Exact dimer ground states of a spin-(½, ½, ½, ½, 5/2) chain with two dimers and a lone spin per cell

Each cell n ∈ ℤ has spins aₙ, bₙ, cₙ, dₙ and fₙ of lengths ½, ½, ½, ½ and 5/2 (ħ = 1), in that order. With Tₙ = aₙ + bₙ and Uₙ = cₙ + dₙ,

H = D + λV, D = Σₙ [0.5 Tₙ² + 0.5 Uₙ²], V = Σₙ [fₙ·Tₙ₊₁ + bₙ·Uₙ + aₙ₊₁·Uₙ].

Singlets on these dimers have energy 0. Bracket the range −λ₋ ≤ λ ≤ λ₊ in which no state is lower.

If C is a spin, or a sum of spins, outside a dimer of total spin T, and has length at most ℓ, then −r T²/2 ≤ C·T ≤ ℓ T²/2, with r = 1 for ℓ = ½ and ℓ + 1 otherwise, the triplet being the worst case. H ≥ 0 as long as each dimer's term in D pays for its terms in λV.

For λ > 0, the terms of V, grouped by dimer, obey fₙ₋₁·Tₙ ≥ −(7/2) Tₙ²/2 and (bₙ + aₙ₊₁)·Uₙ ≥ −2 Uₙ²/2, so λ₊ ≥ 2/7.

Any state with ⟨λV⟩ < 0 wins once |λ| > ⟨D⟩/|⟨V⟩|. As a product state that repeats every cell, couple c₁ with d₁ to a singlet, so that ⟨c₁·d₁⟩ = −3/4; couple f₁ with a₂ + b₂ (spin 1) to total spin 3/2, pointing up, so that, for example, ⟨f₁·a₂⟩ = −7/4, ⟨fᶻ₁⟩ = 21/10 and ⟨aᶻ₂⟩ = −3/10. Per cell this has ⟨D⟩ = 1 and ⟨V⟩ = −7/2, so λ₊ ≤ 2/7 ≈ 0.2857. So λ₊ = 2/7 exactly.

For λ < 0, the terms of −V, grouped by dimer, obey −fₙ₋₁·Tₙ ≥ −(5/2) Tₙ²/2 and −(bₙ + aₙ₊₁)·Uₙ ≥ −Uₙ²/2, so λ₋ ≥ 2/5.

As a product state that repeats every cell, couple c₁ with d₁ to a singlet, so that ⟨c₁·d₁⟩ = −3/4; point a₁, b₁, f₁ up. Per cell this has ⟨D⟩ = 1 and ⟨V⟩ = 5/2, so λ₋ ≤ 2/5. So λ₋ = 2/5 exactly.